LiH³⁺ at a bond length of 2.5, 4fδ state: a lower bound for an excited state, by cutting at its nodes

An electron moves around two fixed nuclei on the z axis: A, of charge 3, at z = −1.25, and B, of charge 1, at z = 1.25. Its distances are a from A and b from B. In atomic units, without the constant Coulomb energy between A and B,
  H = −∇²/2 + V, with V = −3/a − 1/b.
Use the prolate spheroidal coordinates λ = 2(a + b)/5 and μ = 2(a − b)/5, and let p = λ² − μ², so that λ ≥ 1, −1 ≤ μ ≤ 1 and V = 8μ/(5p) − 16λ/(5p). The eigenfunctions with angular momentum 2 about the axis can be taken to be (x + iy)² times a function of λ times a function of μ. E is the energy of the one with no nodes in λ and one node in μ, named here by its united-atom limit. Numerically, E ≈ −0.495117 (computed). The task is to prove E ≥ −0.496 without a basis set.

With the factor (x + iy)² taken out, 3.125p(H + 0.496) acts as the sum of
  L = −(λ² − 1)∂²/∂λ² − 6λ∂/∂λ + 1.55λ² − 10λ and
  M = −(1 − μ²)∂²/∂μ² + 6μ∂/∂μ + 5μ − 1.55μ².
Let F be L's eigenvalue with no nodes, and G be M's with one node. If −0.496 is replaced by a higher energy, F + G falls, because p > 0, and it vanishes at E. So the claim is that F + G ≥ 0. Numerically F ≈ −5.4708 and G ≈ 5.4985, so the two lower bounds can afford to lose 0.0277 between them.

To bound an eigenvalue with n nodes, cut the range at any n points. Vanishing there is n conditions, so by the min–max principle the eigenvalue is at least the lowest of the pieces' own lowest eigenvalues, for functions that vanish at the cuts. Nothing is lost if the cuts are at the true nodes. By Barta's inequality, a piece's lowest eigenvalue is at least the infimum of w = Lφ/φ, or Mφ/φ, for any smooth φ that is positive inside it. Take φ to be exp(−S) times a factor that vanishes at the cuts, with separate coefficients in S on each piece. Each round works on one variable, and first tries moving its cuts, if any are free to move. If there are none, or that wins back too little of the loss, it adds a term instead. The terms to try are drawn at random from a short list, with some constants sized from the computed mean of λ. They are judged by the total over the pieces, since moving the cuts can share out a gain. Optimized values are only computed. The losses come from the printed numbers, as does the final percentage, which is rounded up.

λ needs no cut.
On λ ≥ 1, with φ = exp(−αλ),
  w = −α²(λ² − 1) + (6α − 10)λ + 1.55λ².
The best choice is α ≈ 0.965, for which inf w ≈ −6.23.

First cut μ at the node of the united atom's spherical harmonic, μ = 0.
On −1 ≤ μ ≤ 0, with φ = −μ exp(−αμ),
  w = 2α(1 − μ²)/μ + 6 − α²(1 − μ²) + (5 − 6α)μ − 1.55μ².
The best choice is α ≈ 0.000, for which inf w ≈ −0.5.
On 0 ≤ μ ≤ 1, with φ = μ exp(−αμ),
  w = 2α(1 − μ²)/μ + 6 − α²(1 − μ²) + (5 − 6α)μ − 1.55μ².
The best choice is α ≈ 0.213, for which inf w ≈ 8.1.

Round 1. The bounds lose 0.76 on F and 6.0 on G, so work on G. The lowest piece is −1 ≤ μ ≤ 0. A piece's level rises as it shrinks, so adjust the cut numerically, towards equal bounds. Rounded, the new cut is at μ = −0.2, and inf w on the pieces is 4.70 and 4.70.

Round 2. The bounds lose 0.76 on F and 0.80 on G, so work on G. An attempt to move the cut gains little. The piece whose bound is furthest below its own computed level is −0.2 ≤ μ ≤ 1, where the best S is about 0.625μ, for which w is 5.85, 5.85, 5.67, 5.29 and 4.92 at μ = −0.1, 0.1, 0.4, 0.7 and 0.9. Try another term in S:
  term | inf w on each piece
  μ⁶ | 5.173, 5.294
  μ³ | 5.285, 5.467
  1/(2 + μ) | 5.281, 5.535
  μ² | 5.324, 5.589
  1/(2 − μ) | 5.323, 5.558
Keep μ², which has the highest total, so that S = αμ + βμ².

Round 3. The bounds lose 0.76 on F and 0.17 on G, so work on F. The best S is about 0.97λ, for which w is −3.20, −5.31, −5.87, 14.75 and 145.22 at λ = 1.2, 2.2, 4.2, 9.3 and 19.2. Try another term in S:
  term | inf w
  1/λ | −5.914
  λ³ | not tried, as it would send w to −∞ for large λ
  1/(1 + λ) | −5.615
  ln(λ) | −5.590
  1/(5 + λ) | −5.625
Keep ln(λ), so that S = αλ + β ln(λ).

Round 4. The bounds lose 0.12 on F and 0.17 on G, so work on G. The lowest piece is −1 ≤ μ ≤ −0.2. A piece's level rises as it shrinks, so adjust the cut numerically, towards equal bounds. Rounded, the new cut is at μ = −0.2091, and inf w on the pieces is 5.4905 and 5.4915.

Round 5. The bounds lose 0.12 on F and 0.0080 on G, so work on F. The best S is about 1.18λ − 0.703 ln(λ), for which w is −5.43, −5.43, −5.54, −0.89 and 31.18 at λ = 1.2, 2.2, 4.2, 9.3 and 19.2. Try another term in S:
  term | inf w
  λ³ | not tried, as it would send w to −∞ for large λ
  λ² | not tried, as it would send w to −∞ for large λ
  ln(1 + λ) | −5.4893
  1/(5 + λ) | −5.4892
  1/λ | −5.4726
Keep 1/λ, so that S = αλ + β ln(λ) + γ/λ.

The bounds are now about −5.4726 and 5.4905, whose sum is safely positive. So it is enough to prove F ≥ −5.48 and G ≥ 5.48. On each piece, try subsets of the terms, and keep the fewest that leave room for rounding. Round their coefficients one at a time, optimizing the rest again. With these rounded coefficients, each piece's inequality is one for a polynomial on an interval, and is proved by Bernstein subdivision:
  λ ≥ 1: φ = exp(−S) with S = 1.24λ − 0.98 ln(λ) − 0.26/λ gives w ≥ −5.48
  −1 ≤ μ ≤ −0.2091: φ = (−0.2091 − μ) exp(−S) with S = 0.63μ − 0.06μ² gives w ≥ 5.48
  −0.2091 ≤ μ ≤ 1: φ = (0.2091 + μ) exp(−S) with S = 0.635μ − 0.074μ² gives w ≥ 5.48
Hence F + G ≥ 0, and E ≥ −0.496, which is within 0.18% of the computed E.